A particle in a polyomino of 14 squares with three partitions

· · A · ·
B C D · ·
E F G H I
J K L M N

A to N are unit squares. Walls of zero thickness stand between E and F, between G and L and between J and K. Bound the lowest eigenvalue λ of the continuum −∇² in the lettered region, with ψ = 0 on its walls. How much does λ rise when one square is removed?

Bounds, including those on each rise, are rounded outwards (lower ones down, upper ones up). Gaps and rises come from the printed bounds.

Enlarging the region lowers λ, so the enclosing 5×4 box gives λ ≥ π²(1/25 + 1/16) ≥ 1.011. Rounding it into a disc of the same area 14 also lowers it (Faber–Krahn), so λ ≥ 2.4048²π/14 ≥ 1.297. Along a wall-to-wall chord of length ℓ, the kinetic energy is at least π²/ℓ² per unit probability. Summed over the axis-parallel chords through a point, 1/ℓ² is 1/16 + 1/9 = 25/144 in F, G and K; 1/9 + 1/9 = 2/9 in B, C and D; 1/16 + 1/4 = 5/16 in H, I, M and N; 1/16 + 1 = 17/16 in L; 1/9 + 1 = 10/9 in A, E and J. So λ ≥ 25π²/144 ≥ 1.713.

The inscribed 2×2 rectangle CDFG gives λ ≤ π²/2 ≤ 4.935. A better trial state mixes the normalized ground states of four rectangles, each extended by zero: u₁ on CDFG (2×2, level 4.935), u₂ on FGHI (4×1, level 10.49), u₃ on ADG (1×3, level 10.97) and u₄ on BCD (3×1, level 10.97). Where they overlap, (∫uᵢuⱼ, ∫∇uᵢ·∇uⱼ) is (0.360, 1.12) for u₁u₂; (0.486, 1.74) for u₁u₃ and u₁u₄; (0.207, 0.356) for u₂u₃; (0.256, 0.563) for u₃u₄. These are rounded to the safe side, and ψ = 10u₁ + u₂ + u₃ + u₄ has ∫ψ² ≥ 130.566 and ∫|∇ψ|² ≤ 619.768, so λ ≤ 4.747.

Hersch's method gives each shared edge its own number p, and adds p∫ψ² over that edge to the energy on one side and −p∫ψ² on the other, which changes nothing in total. Each square then separates into intervals with these Robin coefficients at their ends (∞ at walls), and λ is at least the lowest square's level. The table gives each interval's two coefficients and its ground state, with rounded constants and coordinates measured within the square, and adds up the exact levels, each rounded down.

square | x ends: ground state | y ends: ground state | level ≥
A | (∞, ∞): sin(πx) | (−2.5, ∞): sinh(2.46(1−y)) | 9.86 − 6.08 = 3.78
B | (∞, −1.6): sinh(1.43x) | (2.5, ∞): sin(2.38(1−y)) | −2.04 + 5.66 = 3.62
C | (1.6, −0.4): sin(0.630x + 0.38) | (0.3, ∞): sin(1.74(1−y)) | 0.39 + 3.03 = 3.42
D | (0.4, ∞): sin(1.79(1−x)) | (−0.6, 2.5): sin(0.493(1−y) + 0.19) | 3.20 + 0.24 = 3.44
E | (∞, ∞): sin(πx) | (2.5, −2.5): exp(2.5y) | 9.86 − 6.25 = 3.61
F | (∞, 0.3): sin(1.74x) | (1.5, −0.3): sin(0.728y + 0.45) | 3.03 + 0.53 = 3.56
G | (−0.3, 0.3): exp(−0.3x) | (∞, 0.6): sin(1.88y) | −0.09 + 3.53 = 3.44
H | (−0.3, 0.5): sin(0.216(1−x) + 0.41) | (0.5, ∞): sin(1.84(1−y)) | 0.04 + 3.37 = 3.41
I | (−0.5, ∞): sin(1.17(1−x)) | (−0.1, ∞): sin(1.50(1−y)) | 1.35 + 2.26 = 3.61
J | (∞, ∞): sin(πx) | (∞, −2.5): sinh(2.46y) | 9.86 − 6.08 = 3.78
K | (∞, 2): sin(2.29x) | (∞, −1.5): sinh(1.29y) | 5.23 − 1.66 = 3.57
L | (−2, −2.2): cosh(2.49x − 1.1) | (∞, ∞): sin(πy) | −6.22 + 9.86 = 3.64
M | (2.2, 0.7): sin(1.44x + 0.58) | (∞, −0.5): sin(1.17y) | 2.08 + 1.35 = 3.43
N | (−0.7, ∞): sin(0.921(1−x)) | (∞, 0.1): sin(1.63y) | 0.84 + 2.66 = 3.50

Hence λ ≥ 3.41, set by H. Subdividing tightens this. Each row below uses the optimal p on its grid for the lower bound, and Rayleigh–Ritz with piecewise biquadratic functions for the upper one. Graded parts grow as 1:3:5:… from both ends.

parts per side | numbers p | functions | lower | upper | gap/upper | time
1 | 16 | 32 | 3.47 | 4.16 | 17% | 7 ms
2 equal | 88 | 176 | 3.67 | 4.07 | 9.8% | 20 ms
4 equal | 400 | 800 | 3.82 | 4.03 | 5.2% | 40 ms
8 equal | 1696 | 3392 | 3.910 | 4.008 | 2.4% | 0.2 s
8 graded | 1696 | 3392 | 3.951 | 3.996 | 1.1% | 0.2 s
16 graded | 6976 | 13952 | 3.978 | 3.992 | 0.35% | 0.8 s

The certificate's 3.41 closes 74% of the gap between the chords' 1.713 and the upper bound 3.992.

Removing a square can only raise λ. The same method encloses the new level, here for seven of the squares, favouring the well-occupied ones, beside the (uncertified) probability that each held before. Rises are measured from [3.978, 3.992].

removed | probability | lower | upper | rise
B, which cuts off EJ | 1.0% | 4.108 | 4.129 | 2.9% to 3.8%
C, which cuts off BEJ | 19% | 4.369 | 4.387 | 9.4% to 11%
D, which cuts off A | 19% | 4.400 | 4.416 | 10% to 12%
F | 20% | 4.380 | 4.396 | 9.7% to 11%
G | 22% | 4.694 | 4.699 | 17% to 19%
M | 4.6% | 4.056 | 4.076 | 1.6% to 2.5%
N | 2.4% | 4.034 | 4.055 | 1.0% to 2.0%